Two electrons in a prolate quantum dot

Two electrons in a trap with frequencies 3, 3 and 1 have the relative Hamiltonian H = p² + ¼[9(x² + y²) + z²] + λ/r on ℝ³, in oscillator units, with λ = 4. E₁ ≤ E₂ ≤ … are its triplet levels that are odd in z, with angular momentum 2 about that axis.

Bounds, including ρ, are rounded outwards (lower ones down, upper ones up). Gaps come from the printed numbers.

At λ = 0, the levels (i + ½) + 3(j + 1), with i odd and j = 2, 4, …, begin with 10.5 at (1, 2), 12.5 at (3, 2), 14.5 at (5, 2), 16.5 at (1, 4), 16.5 at (7, 2) and 18.5 at (3, 4). The tangent 4/r ≥ 6/2.51 − 2r²/2.51³ takes 0.5059 off each squared trap frequency, leaving modes 0.7029 and 2.9145. So E₁ ≥ 12.188 from 2.3904 + 1.5 × 0.7029 + 3 × 2.9145 and E₂ ≥ 13.594 from 2.3904 + 3.5 × 0.7029 + 3 × 2.9145.

Trial functions are rᵏ Y(l, m = 2) exp(−0.425r²), with θ the angle from the z axis and |l| ≤ k ≤ D. H sends rᵏ to [l(l + 1) − k(k + 1)]rᵏ⁻² + λrᵏ⁻¹ + (1.7k + 2.55)rᵏ + (1.5275 − 2 cos²θ)rᵏ⁺², and between l = 3, 5 and 7, cos²θ has diagonal 1/3, 17/39, 103/221 and couplings √(4/99) and √(96/1859).

Levels rise with λ, and if Eₙ₊₁ ≥ ρ, a state with mean η < ρ and variance σ² proves Eₙ ≥ η − σ²/(ρ − η). So start from E₆ ≥ 18.5, and raise λ while the Ritz value of E₅ (D = 28) stays under that.
λ | Ritz values just below η | η − σ²/(ρ − η) | from here on
4 | 12.38, 14.09, 15.91, 17.78 | 18.2456 − (2.2×10⁻⁵)/(18.5 − 18.2456) | E₅ ≥ 18.245
4 | 12.38, 14.09, 15.91 | 17.7822 − 0.0018/(18.245 − 17.7822) | E₄ ≥ 17.778

At λ = 4, take ρ = 17.778. On the lowest three Ritz vectors, each negative eigenvalue μ of H − ρ against (H − ρ)² gives one of Lehmann's lower bounds ρ + 1/μ, from E₃ down. E₁'s gap is relative to its Coulomb shift 1.88.
D | functions | E₃ | E₂ | E₁ | σ² for E₁ | gap | time
6 | 6 | [13.21, 18.97] | [10.95, 16.11] | ≤ 12.762 | 1.7 | – | 10 ms
8 | 12 | [14.24, 17.68] | [12.34, 14.88] | [−56.88, 12.50] | 0.78 | 3690% | 10 ms
12 | 30 | [14.70, 16.32] | [13.23, 14.18] | [12.344, 12.389] | 0.079 | 2.4% | 20 ms
16 | 56 | [15.55, 15.96] | [14.065, 14.098] | [12.38264, 12.38331] | 0.0032 | 0.036% | 30 ms
24 | 132 | [15.9087, 15.9104] | [14.092269, 14.092299] | [12.38316727, 12.38316753] | 1.3×10⁻⁶ | 1.4×10⁻⁵% | 80 ms
32 | 240 | [15.9102536, 15.9102548] | [14.092295726, 14.092295737] | [12.383167489, 12.383167490] | 2.4×10⁻¹⁰ | 5.3×10⁻⁸% | 0.18 s
For E₁ alone, ρ = 13.594 would have served too. E₁'s trial state has weights 0.5999, 0.2999, 0.0810, 0.0161, 0.0026, 0.0004 in l = 3, 5, 7, 9, 11, 13, and under 0.0001 in each other l.